The low levels of Li₂He₄H₄¹⁷⁺ as a piece of the honeycomb lattice

Nuclei 1–10, of charges 2, 3, 2, 1, 1, 1, 1, 2, 3, 2, are fixed in the xy plane at (0,3), (2,1), (2,3), (3,2), (3,4), (5,0), (5,2), (6,1), (6,3) and (8,1), with x in units of 0.3 and y in units of 0.3√3. An electron in ℝ³, at distances r₁, …, r₁₀ from them, has H = −½Δ − 2/r₁ − 3/r₂ − 2/r₃ − 1/r₄ − 1/r₅ − 1/r₆ − 1/r₇ − 2/r₈ − 3/r₉ − 2/r₁₀ in atomic units. Which levels lie below −11.52, and in what order?

Bounds are rounded outwards (lower ones down, upper ones up). Gaps come from the printed bounds.

The point group C₂h makes the sites within {1,10}, {2,9}, {3,8}, {4,7} and {5,6} equivalent. Its 4 symmetry sectors are named here by a function that belongs to each, about the centroid, (s) being the invariant one. The second level of (s) is called 2(s). One s orbital on each of the 10 sites spans 5×(s) and 5×(x), and the 30 p orbitals span 10×(s), 10×(x), 5×(z) and 5×(xz).

The table gives the distances Rᵢⱼ and, from their unrounded values, the potential of the other charges Zⱼ and ⟨H⟩ (rounded up) in each nucleus's own 1s orbital.
site | to 1,10 | to 2,9 | to 3,8 | to 4,7 | to 5,6 | Σ Zⱼ/Rᵢⱼ | 1s energy
1 | 2.62 | 1.2, 1.8 | 0.6, 2.08 | 1.04, 1.59 | 1.04, 2.16 | 12.2 | −13.4
2 | 1.2, 1.8 | 1.59 | 1.04, 1.2 | 0.6, 1.04 | 1.04, 1.59 | 12.5 | −16.8
3 | 0.6, 2.08 | 1.04, 1.2 | 1.59 | 0.6, 1.04 | 0.6, 1.8 | 15.8 | −16.1
4 | 1.04, 1.59 | 0.6, 1.04 | 0.6, 1.04 | 0.6 | 1.04, 1.2 | 19.8 | −13.2
5 | 1.04, 2.16 | 1.04, 1.59 | 0.6, 1.8 | 1.04, 1.2 | 2.16 | 14.3 | −11.2

By Birman–Schwinger, the levels below −(4.8)²/2 are as many as the eigenvalues above 4.8 of Σ ZᵢPᵢₙ/n, where Zᵢ is site i's charge and Pᵢₙ projects on its shell n of Sturmians (hydrogen orbitals with exponent 4.8) in the inner product of −½Δ + 11.52. Past shell N, replacing 1/n by 0 can only lower that count, and by 1/(N+1) only raise it. The larger count is finite once 18/(N+1) < 4.8, from N = 3 on. Interval arithmetic gives these numbers of levels in each sector, and of states in all:
N | (s) | (x) | (z) | others | states | time
2 | ≥0 | ≥0 | ≥0 | ≥0 | ≥0 | 10 ms
3 | 1–16 | 0–15 | 0–5 | 0–5 | 1–41 | 50 ms
4 | 1–6 | 2–5 | 0–1 | 0–1 | 3–13 | 80 ms
6 | 3–4 | 2–3 | 1 | 0 | 6–8 | 0.2 s
8 | 4 | 2–3 | 1 | 0 | 7–8 | 0.8 s
10 | 4 | 3 | 1 | 0 | 8 | 3.6 s
So exactly 8 states, not counting spin, lie below −11.52.

Moving the exponent from 4.8 until a count changes encloses each level E.
level | N=4 (0.5 s) | N=6 (0.7 s) | N=10 (8.4 s) | functions | last gap/(−E)
1(s) | [−20.4, −16.3] | [−19.34, −18.62] | [−19.176, −19.088] | 1100 | 0.5%
2(s) | [−18, −10] | [−15.7, −13.1] | [−15.15, −14.86] | 1100 | 2%
3(s) | [−15.8, −8.5] | [−14.0, −12.1] | [−13.56, −13.35] | 1100 | 2%
4(s) | [−14.1, −7.8] | [−12.5, −11.2] | [−12.261, −12.183] | 1100 | 0.6%
1(x) | [−19.6, −13.2] | [−17.7, −16.1] | [−17.35, −17.16] | 1100 | 1%
2(x) | [−18.3, −12.3] | [−16.8, −15.3] | [−16.43, −16.25] | 1100 | 1%
3(x) | [−14.8, −6.6] | [−12.6, −9.7] | [−11.90, −11.61] | 1100 | 2%
1(z) | [−13.6, −10.4] | [−13.02, −12.60] | [−12.963, −12.945] | 825 | 0.1%
Of 19 pairs of levels in different sectors, these columns order 2, 14 and 19. N = 10 proves 1(s) < 1(x) < 2(x) < 2(s) < 3(s) < 1(z) < 4(s) < 3(x).

The first excitation, to 1(x), costs between 1.73 and 2.02.

With all lengths times 0.5, N = 10 gives 1(s) in [−33.303, −33.262], 1(x) in [−26.858, −26.787], 2(x) in [−24.839, −24.760], 2(s) in [−20.06, −19.93], 3(s) in [−17.514, −17.438], 1(z) in [−19.9384, −19.9297], 4(s) in [−16.592, −16.557] and 3(x) in [−14.17, −14.06]. So on the way 3(s) crosses 1(z).